14 spin-polarized electrons on Haldane's sphere at 2l = 26 with Coulomb repulsion in the n = 2 level

N = 14 spin-polarized electrons share the 27 orbitals of one Landau level on a sphere, a finite shell with l = 13. That is the value 2l = 2 N − 2 of the composite-fermion liquid ν = 1/2 state. With n_m the number of pairs of angular momentum 2l − m (m odd), and Haldane's pseudopotentials V_m as coefficients,
H = 0.4229 n₁ + 0.3838 n₃ + 0.3252 n₅ + 0.2614 n₇ + 0.2298 n₉ + 0.21 n₁₁ + 0.1964 n₁₃ + 0.1866 n₁₅ + 0.1794 n₁₇ + 0.1742 n₁₉ + 0.1705 n₂₁ + 0.1681 n₂₃ + 0.1668 n₂₅.
These are the rounded values for 1/r (in units of e²/εℓ) in the n = 2 Landau level, with r the chord in magnetic lengths ℓ and radius √11. There is no neutralizing background. Bound the ground-state energy E.

Bounds are rounded outwards (lower ones down, upper ones up), and the certificate's constant down. Gaps come from the printed numbers, and the shares of the excess are rounded to sum to 100%.

The 13 numbers n_m ≥ 0 sum to 91. Spread evenly over the pair states they give 25.279, the mean energy of all 2.0×10⁷ states. The occupations 111100000000011111111110000 of the L_z orbitals give E ≤ 24.568. An unrestricted determinant (0.2 s) gives E ≤ 24.560. The best vector in 381,676 occupation states (120 s) gives E ≤ 24.452. Gaps to the best upper bound are given as shares of the 0.827 gained below that mean.

Minimizing ⟨H⟩ over mean n_m, under conditions that every state obeys, bounds E from below. The rank-k density multipole has the square G_k = 14 + 2 Σ R_k(m) n_m ≥ 0, where the 6j symbol in R_k(m) = 27(−1)^m{13 13 26−m; 13 13 k} makes it a polynomial in x = (26 − m)(27 − m)/364 − 1: R₁ = x, R₂ = (1092 x² + 3 x − 364)/725. The 13 holes form h_m = n_m − (1/27) w_m ≥ 0 pairs in a channel of w_m states, so n₁ ≥ 17/9, n₃ ≥ 47/27, n₅ ≥ 43/27 and so on.
With G₁ alone, the minimum 22.077 has n₇ ≈ 36.89 and n₉ ≈ 54.11, where R₁ ≈ 0.044, −0.159 and G₁ = 0. Dually, with rounded multipliers, every V_m ≥ 0.2545 + 0.1554 R₁, and Σ R_k n_m ≥ −7, so E ≥ 91·0.2545 − 7·0.1554 ≥ 22.071.
With G₁ and G₂ alone, the minimum 23.797 has n₁ ≈ 19.05, n₉ ≈ 59.38 and n₂₅ ≈ 12.58, where R₂ ≈ 0.431, −0.464, 0.984 and G₁ = G₂ = 0. Dually, again with rounded multipliers, every V_m ≥ 0.2773 + 0.1588 R₁ + 0.0481 R₂, so E ≥ 91·0.2773 − 7·0.2069 ≥ 23.786.
With G₁, …, G₅ alone, the minimum 23.881 has n₁ ≈ 15.17, n₇ ≈ 37.21, n₉ ≈ 19.23, n₁₉ ≈ 4.39 and n₂₁ ≈ 15.01, where R₅ ≈ −0.427, 0.109, −0.255, 0.312, −0.069 and G₁ = G₂ = G₃ = G₅ = 0.
With G₁, …, G₆ alone, the minimum 23.989 has n₁ ≈ 17.81, n₇ ≈ 36.02, n₁₃ ≈ 19.85, n₁₅ ≈ 12.78 and n₂₅ ≈ 4.53, where R₆ ≈ −0.464, −0.295, 0.336, 0.096, 0.885 and G₁ = G₂ = G₅ = G₆ = 0.
Each row gives the bound, and the multipole that its minimum violates most, both from unrounded n_m.
conditions | E ≥ | gap | worst multipole | time
G_k, k ≤ 1 | 22.077 | 287% | G₂ = −73 | <1 ms
G_k, k ≤ 2 | 23.797 | 79% | G₅ = −56 | <1 ms
G_k, k ≤ 3 | 23.797 | 79% | G₅ = −56 | <1 ms
G_k, k ≤ 4 | 23.797 | 79% | G₅ = −56 | <1 ms
G_k, k ≤ 5 | 23.881 | 69% | G₆ = −37 | 1 ms
G_k, k ≤ 6 | 23.989 | 56% | G₇ = −35 | 2 ms
G_k, k ≤ 8 | 24.176 | 33% | G₁₁ = −21 | 2 ms
G_k, k ≤ 10 | 24.176 | 33% | G₁₁ = −21 | 3 ms
G_k, k ≤ 12 | 24.194 | 31% | G₁₆ = −12 | 6 ms
G_k, k ≤ 16 | 24.198 | 31% | all ≥ 0 | 10 ms
all G_k, holes | 24.206 | 30% | all ≥ 0 | 20 ms
Onsager's choice, subtracting the potential's own multipole expansion, gives 23.120 (gap 161%).

A rounded certificate for the full linear program subtracts
0.0872 G₁ + 0.0273 G₂ + 0.0112 G₅ + 0.0115 G₆ + 0.0072 G₇ + 0.0014 G₁₁ + 0.0003 G₁₂ + 0.0003 G₁₆ + 0.0033 h₅ + 0.0001 h₂₁ + 0.0053 h₂₃ + 0.0118 h₂₅
from H, leaving the constant −2.04162 and pair energies ≥ 0.28837. So E ≥ 91·0.28837 − 2.04162 ≥ 24.200. The best trial state's excess of 0.252 over that sits, by unrounded values, in G₅ (22%), G₆ (22%), G₇ (18%), G₂ (15%), h₅ (10%) and G₁₁ (4%), with the other 9% in smaller terms. The unrounded certificate, which isn't printed, proves the stronger 24.206.

For cubic O, O†O + OO† has no three-body part, so it constrains the n_m too. Its positivity for O = a†a†a† (T1: 35 blocks up to 5×5, 60 ms) gives 24.311 (gap 17%). Adding O = a†a†a (T2: 39 blocks up to 13×13, 0.2 s) gives 24.368 (gap 10%). In all, 24.368 ≤ E ≤ 24.452, with the lower bound from the run with T2, whose own certificate isn't printed.

The mean n_m for m ≤ 19 at each optimum, and the structure factor from all the unrounded n_m (uncertified):
m | x | spread evenly | linear program | + T1, T2 | best trial
1 | 0.79 | 13.22 | 16.28 | 13.90 | 12.79
3 | 0.52 | 12.19 | 6.25 | 7.76 | 8.66
5 | 0.27 | 11.15 | 1.59 | 6.73 | 8.93
7 | 0.04 | 10.11 | 17.96 | 13.11 | 11.44
9 | −0.16 | 9.07 | 3.15 | 9.91 | 10.98
11 | −0.34 | 8.04 | 19.84 | 11.61 | 10.22
13 | −0.50 | 7.00 | 6.44 | 9.08 | 8.47
15 | −0.64 | 5.96 | 10.00 | 7.43 | 6.99
17 | −0.75 | 4.93 | 7.68 | 5.16 | 5.11
19 | −0.85 | 3.89 | 1.02 | 3.12 | 3.51
G_k/14 for k = 1, …, 12, linear program: 0, 0, 2.54, 0.02, 0, 0, 0, 0.71, 0.64, 0.75, 0, 0.
+ T1, T2: 0.00, 0.07, 1.68, 0.45, 0.21, 0.21, 0.34, 0.57, 0.65, 0.52, 0.44, 0.59.
Best trial: 0.0008, 0.10, 1.32, 0.55, 0.35, 0.34, 0.45, 0.56, 0.56, 0.57, 0.58, 0.63.

Adding ⟨H⟩ ≤ 24.452 and extremizing each quantity proves that every ground state has 10.44 ≤ ⟨n₁⟩ ≤ 14.54, 6.04 ≤ ⟨n₃⟩ ≤ 11.66, 3.03 ≤ ⟨G₃⟩ ≤ 25.70 and G₁ ≤ 1.08. As L(L + 1) = 182 G₁, its angular momentum is L ≤ 13, out of a possible 91.